Completing the square for a Coulomb-plus-quadratic potential in three dimensions

(a) A particle in three dimensions has H = −∇² + V with V = 4r² − 4/r (ħ²/2m = 1). E₀ is its lowest energy. Bound E₀ from below by factorizing H, and from above by a trial state.
(b) E₀ is its lowest energy with angular momentum ℓ = 1. The rest is as in (a).
(c) E₀ is its lowest energy with angular momentum ℓ = 3. The rest is as in (a).

Bounds are rounded outwards (lower ones down, upper ones up). Gaps, and the percentages by which bounds miss, come from the rounded numbers as printed.

(a) The ground state has no node, so work among radial states. Here ∇²ψ = ψ″ + 2ψ′/r, with weight r².

For real W(r), integrating ‖ψ′ + Wψ‖² by parts gives H = A†A + U, with A = d/dr + W and U = V + div W − W², where div W = W′ + 2W/r (it is enough to treat ψ that vanish near r = 0). As A†A ≥ 0, E₀ ≥ inf U, and a number lies under U if the difference can be written with no negative term.

With W = a, U = 4r² − a² + (2a − 4)/r, and inf U is largest near a = 2.32. For W = 5/2,
  div W = 5/r and W² = 25/4
  U = 4r² − 25/4 + 1/r
  r(U + 13/4) = 4r³ − 3r + 1 = (r − 1/2)²(4r + 4) ≥ 0
so E₀ ≥ −13/4 = −3.25.

With W = br + a, U = (4 − b²)r² − 2abr + 3b − a² + (2a − 4)/r, and inf U is largest near a = 2.00 and b = 0.926. For W = r + 2,
  div W = 3 + 4/r and W² = r² + 4r + 4
  U = 3r² − 4r − 1
  U + 7/3 = 3r² − 4r + 4/3 = 3(r − 2/3)² ≥ 0
so E₀ ≥ −7/3 > −2.334.

With W = kr + b + a/r, U = (4 − k²)r² − 2bkr − 2ak − b² + 3k + (−2ab + 2b − 4)/r + (a − a²)/r², and inf U is largest near a = 0.0184, b = 1.86 and k = 1.14. For W = 9r/8 + 15/8 + 1/(64r),
  div W = 27/8 + 15/(4r) + 1/(64r²) and W² = 81r²/64 + 135r/32 + 909/256 + 15/(256r) + 1/(4096r²)
  U = 175r²/64 − 135r/32 − 45/256 − 79/(256r) + 63/(4096r²)
  r²(U + 111/50) = 175r⁴/64 − 135r³/32 + 13083r²/6400 − 79r/256 + 63/4096 = (175/64)(r² − 27r/35 + 3/40)² + 153r²/22400 + r/128 ≥ 0
so E₀ ≥ −111/50 = −2.22.

Upper bound. The mean energy of any trial state is at least E₀. The state ψ = e^(−ar) has ⟨rⁿ⁺¹⟩/⟨rⁿ⟩ = (n + 3)/(2a), and kinetic energy a². So ⟨H⟩ = a² + 12/a² − 4a, which has a minimum near a = 2.65, and a = 5/2 gives E₀ ≤ 25/4 + 48/25 − 10 = −183/100 = −1.83.

A more flexible state does better. Take ψ = (1 + 5r/2)φ with φ = e^(−15r/4), so that ψ′/φ = −75r/8 − 5/4. Averaging over the normalized φ², ⟨rⁿ⁺¹⟩/⟨rⁿ⟩ = 2(n + 3)/15, so ⟨1/r⟩ = 15/4, ⟨r⟩ = 2/5, ⟨r²⟩ = 16/75, ⟨r³⟩ = 32/225 and ⟨r⁴⟩ = 128/1125. Then
  norm = ⟨25r²/4 + 5r + 1⟩ = 4/3 + 2 + 1 = 13/3
  kinetic = ⟨5625r²/64 + 375r/16 + 25/16⟩ = 75/4 + 75/8 + 25/16 = 475/16
  potential = ⟨25r⁴ + 20r³ + 4r² − 25r − 20 − 4/r⟩ = 128/45 + 128/45 + 64/75 − 10 − 20 − 15 = −8653/225
and E₀ ≤ (475/16 − 8653/225)/(13/3) < −2.023.

So −2.220 ≤ E₀ ≤ −2.023, a gap of 3.0% of the kinetic energy (6.62). Numerically (uncertified) E₀ ≈ −2.0544. On the same scale the lower bounds −3.250, −2.334 and −2.220 miss it by 18%, 4.2% and 2.5%, and the upper bounds −1.830 and −2.023 by 3.4% and 0.47%. In the numerical state, and for the last W, ⟨A†A⟩ makes up 3% of E₀ + 111/50 and ⟨U + 111/50⟩ the other 97%.

(b) Writing ψ = rYf(r), with Y a spherical harmonic, makes f a radial function in 5 dimensions, with ∇²f = f″ + 4f′/r and weight r⁴.

For real W(r), integrating ‖f′ + Wf‖² by parts gives H = A†A + U, with A = d/dr + W and U = V + div W − W², where div W = W′ + 4W/r (it is enough to treat f that vanish near r = 0).

With W = a, U = 4r² − a² + (4a − 4)/r, and inf U is largest near a = 2.31. For W = 2,
  div W = 8/r and W² = 4
  U = 4r² − 4 + 4/r
  r(U − 7/2) = 4r³ − 15r/2 + 4 = 4r(r − 3/4)² + 6(r − 13/16)² + 5/128 ≥ 0
so E₀ ≥ 7/2 = 3.5.

With W = br + a, U = (4 − b²)r² − 2abr + 5b − a² + (4a − 4)/r, and inf U is largest near a = 1.00 and b = 1.56. For W = 8r/5 + 1,
  div W = 8 + 4/r and W² = 64r²/25 + 16r/5 + 1
  U = 36r²/25 − 16r/5 + 7
  U − 47/9 = 36r²/25 − 16r/5 + 16/9 = (36/25)(r − 10/9)² ≥ 0
so E₀ ≥ 47/9 > 5.222.

Upper bound. The state f = e^(−a²r²/2) has ⟨rⁿ⁺²⟩/⟨rⁿ⟩ = (n + 5)/(2a²) and ⟨r⟩ = 8/(3√π·a), and kinetic energy 5a²/2. So ⟨H⟩ = 5a²/2 + 10/a² − 16a/(3√π), which has a minimum near a = 1.59, and a = 8/5 gives E₀ ≤ 32/5 + 125/32 − 128/(15√π) < 5.492.

So 5.222 ≤ E₀ ≤ 5.492, a gap of 4.2% of the kinetic energy (6.41). Numerically (uncertified) E₀ ≈ 5.4236. On the same scale the lower bounds 3.500 and 5.222 miss it by 30% and 3.1%, and the upper by 1.1%. In the numerical state, and for the last W, ⟨A†A⟩ makes up 2% of E₀ − 47/9 and ⟨U − 47/9⟩ the other 98%.

(c) Writing ψ = r³Yf(r), with Y a spherical harmonic, makes f a radial function in 9 dimensions, with ∇²f = f″ + 8f′/r and weight r⁸.

For real W(r), integrating ‖f′ + Wf‖² by parts gives H = A†A + U, with A = d/dr + W and U = V + div W − W², where div W = W′ + 8W/r (it is enough to treat f that vanish near r = 0).

With W = a, U = 4r² − a² + (8a − 4)/r, and inf U is largest near a = 2.96. For W = 3,
  div W = 24/r and W² = 9
  U = 4r² − 9 + 20/r
  r(U − 13) = 4r³ − 22r + 20 = (r − 4/3)²(4r + 29/3) + (r − 5/3)² + 1/27 ≥ 0
so E₀ ≥ 13.

With W = br + a, U = (4 − b²)r² − 2abr + 9b − a² + (8a − 4)/r, and inf U is largest near a = 0.500 and b = 1.83. For W = 11r/6 + 1/2,
  div W = 33/2 + 4/r and W² = 121r²/36 + 11r/6 + 1/4
  U = 23r²/36 − 11r/6 + 65/4
  U − 687/46 = 23r²/36 − 11r/6 + 121/92 = (23/36)(r − 33/23)² ≥ 0
so E₀ ≥ 687/46 > 14.934.

Upper bound. The state f = e^(−a²r²/2) has ⟨rⁿ⁺²⟩/⟨rⁿ⟩ = (n + 9)/(2a²) and ⟨r⟩ = 128/(35√π·a), and kinetic energy 9a²/2. So ⟨H⟩ = 9a²/2 + 18/a² − 128a/(35√π), which has a minimum near a = 1.48, and a = 22/15 gives E₀ ≤ 242/25 + 2025/242 − 2816/(525√π) < 15.022.

So 14.934 ≤ E₀ ≤ 15.022, a gap of 0.90% of the kinetic energy (9.80). Numerically (uncertified) E₀ ≈ 15.0119. On the same scale the lower bounds 13.000 and 14.934 miss it by 21% and 0.79%, and the upper by 0.10%. In the numerical state, and for the last W, ⟨A†A⟩ makes up 1% of E₀ − 687/46 and ⟨U − 687/46⟩ the other 99%.